Barta's bound for the Heisenberg model on a Möbius ladder with 3 rungs

For 6 spins 1/2, H = Σ Sᵢ·Sⱼ over 9 bonds: 1–2, 1–4, 1–6, 2–3, 2–5, 3–4, 3–6, 4–5, 5–6. Bound the lowest energy E with total Sᶻ = 0, and the step from E to the lowest energy with Sᶻ = 1.

Bounds are rounded outwards (lower ones down, upper ones up) unless marked “about”. Errors and the step's range come from the printed bounds.

Rotating the sublattice {1,3,5} by π about z (Marshall) makes every exchange element −1/2, so E ≥ min Hψ/ψ for any ψ > 0 on the 20 configurations with 3 spins down. By Lieb–Mattis the ground state has spin (3 − 3)/2 = 0, so E is its energy. If a counts antiparallel bonds, ψ = 1 has Hψ/ψ = 2.25 − a. As a is at most 9 and averages 9×2×3×3/(6×5) = 27/5, −6.75 ≤ E ≤ −3.150.

Take ψ = tᵃ with t = 1.32. Exchanging an antiparallel bond's spins adds −½t^(the change in a) to the diagonal energy. The worst configuration at each a:
a | configurations | down spins of the worst | Hψ/ψ
9 | 2 | {1,3,5} | −2.25 − ½(9t⁻⁴) ≥ −3.733
5 | 18 | {1,2,3} | −0.25 − ½(t⁴ + 4) ≥ −3.768
So E ≥ −3.768. Raising t worsens the row a = 5, and lowering it a = 9. Numerically, those values of a hold 50% and 50% of the true state's weight.

For comparison, H is the sum of the stars of 3 bonds around {1,3,5}, with the minima −(3 + 2)/4, so E ≥ −3×1.25 = −3.75.

The eigenvector certifies −3.75001 ≤ E ≤ −3.74999. Barta's and Rayleigh's bounds, each optimized, with parameters counted after symmetry and errors relative to that upper end:
  tᵃ (1 parameter): −3.75001 (<0.001%) and −3.74999 (<0.001%)
  + pairs at distance 2 (1 parameter): −3.75001 (<0.001%) and −3.74999 (<0.001%)
Rayleigh's best t is about 1.316, and at its unrounded value Barta's bound is about −3.75001.

With 2 spins down, such functions give [−2.75001, −2.74999]. So by them alone the singlet–triplet gap lies between −2.75001 + 3.74999 = 0.99998 and −2.74999 + 3.75001 = 1.00002. That sector's eigenvector certifies [−2.75001, −2.74999], and the two eigenvectors put the difference in [0.99998, 1.00002].